The order of the low levels of BHe₂⁷⁺ (line with spacings R and 2R, R = 0.8 bohr)

Two electrons move in the continuum around fixed nuclei: He(1), B and He(2) lie on a line in that order, with spacings R and 2R, where R = 0.8. In atomic units Ĥ = h₁ + h₂ + 1/r₁₂, with h = −∇²/2 − 2/r_He(1) − 5/r_B − 2/r_He(2). Energies omit the nuclear repulsion, 10/0.8 + 10/1.6 + 4/2.4 ≈ 20.417. The point group is C∞v, of whose rotations about the z axis only multiples of 45° are used to sort the states. Levels are numbered 1¹Σ⁺, 2¹Σ⁺, … in each sector. How much of their order can be proved?

Bounds are rounded outwards (lower ones down, upper ones up). Gaps come from the printed numbers.

The states of h below −2.88 are counted by the eigenvalues above 1 of its Birman–Schwinger kernel. Expanding that in 1518 Sturmians, with a bound on the rest, shows that eigenvalue number 16 is at most 0.96, so there are only 15: 7×σ + 3×π + δ. Gaussian orbitals |i⟩ approximate those, and 3×π + 6×σ + δ more allow for correlation. Bounds on their residuals prove h ≥ Σ eᵢ|i⟩⟨i| − 2.88(1 − P), where P projects on all 29. These are the main ones used below, with their radius about the centre of charge, their mean inverse distance from each kind of centre (which shows where they sit) and their e:

orbital | √⟨r²⟩ | ⟨1/r_He(1)⟩ | ⟨1/r_B⟩ | ⟨1/r_He(2)⟩ | e
1σ | 0.400 | 1.29 | 4.98 | 0.62 | −16.281
2σ | 1.02 | 2.49 | 1.52 | 0.49 | −7.983
3σ | 1.20 | 0.64 | 1.12 | 1.45 | −6.484
1π | 0.962 | 1.03 | 1.42 | 0.57 | −6.186
4σ | 1.4 | 0.67 | 1.02 | 1.44 | −5.024
2π | 1.5 | 0.75 | 0.78 | 0.70 | −3.944
5σ | 1.6 | 1.00 | 0.96 | 0.65 | −3.891

Without repulsion a configuration has its bare energy, the sum of its e. A state with an electron outside P is only known to lie above −16.281 − 2.88 = −19.161, a ceiling on every bound from these orbitals. Bazley's projection restores part of the repulsion: by Cauchy–Schwarz, 1/r₁₂ is at least the operator that is (Q r₁₂ Q)⁻¹ on a set Q of configurations and 0 elsewhere, so that replacement lowers every level. Here Q holds all 841 products, and the true Ĥ in the same space gives upper bounds (10 s). Each gap is relative to the level's distance below the one-electron ion at −16.278.

level | leading configuration (uncertified) | its bare energy | lower | upper | gap
1¹Σ⁺ | (1σ)² 98% | −16.281 − 16.281 = −32.562 | −29.855 | −29.593 | 2.0%
1³Σ⁺ | 1σ 2σ over 99% | −16.281 − 7.983 = −24.264 | −23.057 | −23.034 | 0.34%
2¹Σ⁺ | 1σ 2σ 97% | −16.281 − 7.983 = −24.264 | −22.853 | −22.778 | 1.2%
2³Σ⁺ | 1σ 3σ 97% | −16.281 − 6.484 = −22.765 | −21.912 | −21.901 | 0.20%
3¹Σ⁺ | 1σ 3σ 93% | −16.281 − 6.484 = −22.765 | −21.834 | −21.799 | 0.63%
1³Π | 1σ 1π 98% | −16.281 − 6.186 = −22.467 | −21.279 | −21.256 | 0.46%
1¹Π | 1σ 1π 96% | −16.281 − 6.186 = −22.467 | −21.148 | −21.095 | 1.1%
3³Σ⁺ | 1σ 4σ 97% | −16.281 − 5.024 = −21.305 | −20.468 | −20.435 | 0.79%
4¹Σ⁺ | 1σ 4σ 93% | −16.281 − 5.024 = −21.305 | −20.374 | −20.305 | 1.7%
2³Π | 1σ 2π 99% | −16.281 − 3.944 = −20.225 | −19.506 | −19.469 | 1.2%
2¹Π | 1σ 2π 99% | −16.281 − 3.944 = −20.225 | −19.501 | −19.462 | 1.2%
4³Σ⁺ | 1σ 5σ 95% | −16.281 − 3.891 = −20.172 | −19.354 | −19.314 | 1.3%
5¹Σ⁺ | 1σ 5σ 93% | −16.281 − 3.891 = −20.172 | −19.310 | −19.249 | 2.1%

The same calculation puts every other level at −19.162 or above, so exactly 5·1 + 2·2 + 4·3 + 2·6 = 33 states lie lower, counting each level's spin and spatial degeneracy. The proved order is 1¹Σ⁺ < 1³Σ⁺ < 2¹Σ⁺ < 2³Σ⁺ < 3¹Σ⁺ < 1³Π < 1¹Π < 3³Σ⁺ < 4¹Σ⁺ < {2³Π, 2¹Π} < 4³Σ⁺ < 5¹Σ⁺, with overlapping enclosures in braces.

Separate Temple–Lehmann bounds with correlated Gaussians narrow 1¹Σ⁺ to [−29.6052320, −29.6051617], 1³Σ⁺ to [−23.038076, −23.037492] and 1³Π to [−21.26190, −21.25993].

Where one configuration makes up at least half of both a triplet and a singlet of the same symmetry, the best of these enclosures test Hund's rule. The means are those of the pure configuration in each spin:

configuration | levels | ⟨r₁₂⟩ | ⟨1/r₁₂⟩ | singlet − triplet | lower level
1σ 2σ | 1³Σ⁺, 2¹Σ⁺ | 0.922, 0.850 | 1.25, 1.55 | [0.184492, 0.260076] | triplet
1σ 3σ | 2³Σ⁺, 3¹Σ⁺ | 1.29, 1.27 | 0.909, 1.06 | [0.067, 0.113] | triplet
1σ 1π | 1³Π, 1¹Π | 0.948, 0.881 | 1.26, 1.49 | [0.11193, 0.16690] | triplet
1σ 4σ | 3³Σ⁺, 4¹Σ⁺ | 1.43, 1.42 | 0.856, 0.980 | [0.061, 0.163] | triplet
1σ 2π | 2³Π, 2¹Π | 1.50, 1.50 | 0.770, 0.781 | [−0.032, 0.044] | undecided
1σ 5σ | 4³Σ⁺, 5¹Σ⁺ | 1.44, 1.42 | 0.891, 0.975 | [0.004, 0.105] | triplet